Dicke model of 5 qubits

N = 5 qubits with Pauli matrices X, Y, Z couple to an untruncated mode through q = a + a† and y = ΣXᵢ/√N. In units of a's quantum,
H = a†a + 0.75ΣZᵢ + 0.2qy.
Enclose the ground energy E over all spin sectors, and ⟨q²⟩.

Bounds and percentage ranges are rounded outwards (lower ends down, upper ends up). Gaps and percentage errors come from the printed numbers.

With |A|² = A†A, a†a = |a − a†|²/4 + q²/4 − 1/2, so the commuting coordinates x = (q, y) have the potential xᵀKx/4, with K = [1, 0.4; 0.4, 0]. The qubits' splitting is Δ = 1.5. If their total spin were an oscillator (Holstein–Primakoff), the squared frequencies would be the eigenvalues of diag(1, 1.5)(K + diag(0, 1.5)), so z² − 3.25z + 2.01 = 0 and z ≈ 0.831, 2.42. The unrounded roots estimate E as (Σ√z − 2.5)/2 − 3.75 ≈ −3.766561. A product state with ⟨X⟩ = 0, and each mode in its best Gaussian state, gives E ≤ −3.750000. Ritz's method on 486 permutation-symmetric states about it gives E ≤ −3.766474, a gain of C ≈ 0.0165.

From below, subtract |A|²/4 for one operator A on each mode and each qubit, as if the ground state were a Gaussian in x.
For a: A = (a − a†) + 0.98q + 0.162y. Its commutator leaves (0.98 − 1)/2 = −0.01.
For a qubit: A = −icY + 1.229(X − y/√5) + (0.198q + 1.218y)/√5. Its own X has the weight 1.229 + (1.218 − 1.229)/5 = 1.2268, so c = 1.5/1.2268 ≈ 1.2226932 makes the commutator supply 0.75Z. In the sum over the group, Σ(X − y/√N)² = N − y² and its cross terms cancel, so the group costs 5(c² + 1.229²)/4 ≤ 3.756775.
Let W's rows be the linear forms in x that end each A. What is left of K is
K + diag(0, 1.229²) − WᵀW = [0.000396, 0.000076; 0.000076, 0.000673].
That is positive semidefinite, with the nonzero pivots 4.0e-4, 6.6e-4, so E ≥ −0.01 − 3.756775 = −3.766775.

With more digits, and with parts of W left out:
restriction | lower bound | gap/C | time
no x in the mode's A (adiabatic) | −4.251 | 29 | 10 ms
W diagonal | −3.969 | 12 | 10 ms
no q in the qubits' A | −3.791 | 1.5 | 10 ms
no y in the mode's A | −3.778 | 0.70 | 10 ms
no restriction | −3.766504 | 0.0018 | 10 ms
The oscillator estimate is too low by 0.34% to 0.53% of C.

Re-optimized squares give H + 0.01q² ≥ −3.756134 and H − 0.01q² ≥ −3.777107. Subtracting E ≤ −3.766474 and dividing shows 1.034 ≤ ⟨q²⟩ ≤ 1.0633 in the ground state, where a's vacuum has 1.

With one thing changed, and C taken afresh in each row:
change | product state's energy (⟨X⟩ = 0) | oscillator estimate | E | gap/C
mode–qubit couplings × 0.25 | −3.7500000 | −3.7510021 | [−3.7510022, −3.7510017] | 5.0e-4
× 0.5 | −3.7500000 | −3.7540335 | [−3.7540306, −3.7540286] | 5.0e-4
× 0.75 | −3.7500000 | −3.7591729 | [−3.7591559, −3.7591472] | 9.5e-4
× 1.5 | −3.75000 | −3.78908 | [−3.78874, −3.78855] | 0.0049
× 2 | −3.75000 | −3.82510 | [−3.82363, −3.82283] | 0.011
each N × 4 | −15.0000000 | −15.0165608 | [−15.0165468, −15.0165389] | 4.8e-4
each N × 20 | −75.0000000 | −75.0165608 | [−75.0165596, −75.0165563] | 2.0e-4